Exactly solvable pieces for the SU(4) Heisenberg model on the stacked kagome lattice, J = (1/4, 1)

SU(4) spins, each with four colours, sit on the infinite stacked kagome lattice (identical layers directly above each other). Its 3D cell has three sites (A1 to A3), and A2(0,1,0) is A2 shifted by (0,1,0) cells. Each cell's nine bonds form two symmetry classes:
class 1, J₁ = 1/4: A1–A2, A1–A2(0,1,0), A1–A3, A1–A3(−1,1,0), A2–A3, A2–A3(−1,0,0) (in a layer, making sheets)
class 2, J₂ = 1: A1–A1(0,0,1), A2–A2(0,0,1), A3–A3(0,0,1) (between layers, making chains)
H = Σ J Pᵢⱼ counts each bond once, and Pᵢⱼ swaps two sites' colours. Bound the ground-state energy per site, e.

Decimal bounds are rounded outwards (lower ones down, upper ones up). Gaps and percentages come from the printed numbers.

Let pₖ be the mean of ⟨P⟩ over class k. The classes have 2 and 1 bonds per site, so e = (1/2)p₁ + p₂. An operator inequality on a small piece, averaged over its symmetry copies, constrains p₁ and p₂ in any state. Minimizing e under such constraints gives a lower bound. A piece's sites are numbered as listed. The sum C of all swaps within a set equals Σ (column − row) over the boxes of its Young diagram, which has at most four rows, and subsets' diagrams combine by the Littlewood–Richardson rule. Diagrams are given by row lengths, in the order of the C terms.

Single bonds allow −1 ≤ p₁, p₂ ≤ 1, so e ≥ −3/2, with the optimum p = (−1, −1).

Stars.
(a) On the six-arm star {A1, A2, A3, A1(0,0,1), A1(0,0,−1), A2(0,1,0), A3(−1,1,0)}, P₁₂+P₁₃+P₁₄+P₁₅+P₁₆+P₁₇ = C(1…7) − C(2…7) has minimum −3, at [2³,1] [2³] (C = −6, −3), [3,2,1,1] [3,2,1] (C = −3, 0) and [4,1³] [4,1,1] (C = 0, 3), and next −2. Its bonds 1–2, 1–3, 1–6, 1–7 (class 1) and 1–4, 1–5 (class 2) give 4p₁ + 2p₂ ≥ −3, which the last optimum's −6 violates.
By p₂ ≥ −1 and (a), e = (3/4)p₂ + (1/8)(4p₁ + 2p₂) ≥ −3/4 − 3/8 = −9/8, now at p = (−1/4, −1).

Simplices gain nothing, as p = (−1/4, −1) still satisfies the one inequality kept for these pieces: 3p₁ ≥ −3, from equal weights on the triangle {A1, A2, A3}.

Complete multipartite pieces gain nothing, as p = (−1/4, −1) still satisfies the one inequality kept for these pieces: 2p₁ + 2p₂ ≥ −4, from equal weights on the square {A1, A2(0,0,1), A2, A1(0,0,1)} (opposite corners first).

Pieces with weighted inner bonds gain nothing, as p = (−1/4, −1) still satisfies all 6 inequalities kept for these pieces, which aren't listed here.

Trial states give upper bounds.
A group of n sites, antisymmetrized in n colours, has P = −1 inside. Between groups of n and m sites with s colours in common, ⟨P⟩ = s/(nm).
Colour {A1, A1(0,0,1), A1(0,0,−1)} with 1,2,3, {A2, A2(0,0,1), A2(0,0,−1)} with 1,2,4 and {A3, A3(0,0,1), A3(0,0,−1)} with 2,3,4, and repeat by (1,0,0), (0,1,1) and (0,1,−2). Then p₁ = 2/9 and p₂ = (6 × (−1) + 3 × 1/3)/9 = −5/9, so e ≤ −4/9 < −0.4444.
Colour {A1, A1(0,0,1), A1(0,0,−1), A1(0,0,2)} with 1,2,3,4, {A2, A2(0,0,1), A2(0,0,−1), A2(0,0,−2)} with 1,2,3,4 and {A3, A3(0,0,1), A3(0,0,−1), A3(0,0,2)} with 1,2,3,4, and repeat by (1,0,1), (1,−1,−1) and (0,1,−2). Then p₁ = 1/4 and p₂ = (9 × (−1) + 3 × 1/4)/12 = −11/16, so e ≤ −9/16 = −0.5625.
Random colours have e = 3/8, and the second state gains 15/16 on that.

Each row keeps the pieces above it, except in the last column. Gaps run from the exact fractions above to the −9/16 of the second state, relative to that gain.
pieces added | inequalities kept for these pieces (the strongest for each left side) | e ≥ | gap | e ≥ from these and single bonds
single bonds | 4 | −1.5000 | 100% | −1.5000
stars | 6 | −1.1250 | 60% | −1.1250
simplices | 1 | −1.1250 | 60% | −1.5000
complete multipartite pieces | 1 | −1.1250 | 60% | −1.5000
pieces with weighted inner bonds | 6 | −1.1250 | 60% | −1.5000
Of the inequalities kept in all rows together, eleven aren't printed above, as no bound in the table needs them.

So −1.1250 ≤ e ≤ −0.5625. The second state leaves slack 5/16 in p₂ ≥ −1 and 21/8 in (a). Multiplied by 3/4 and 1/8, that is 42% and 58% of the gap of 9/16. With e ≤ −9/16, single bonds and the lettered inequalities force −0.625 ≤ p₁ ≤ 0.875; p₂ ≤ −0.250. Separable pairs have p₂ ≥ 0, so there are entangled bonds in class 2.

Varying J₁ alone also uses:
  4p₁ ≥ −3, from equal weights on the four-arm star {A1, A2, A3, A2(0,1,0), A3(−1,1,0)}
The bound is then a broken line:
J₁ | optimal p | e ≥
0 to 1 | (−1/4, −1) | −1 − (1/2)J₁
1 to 2 | (−3/4, 0) | −(3/2)J₁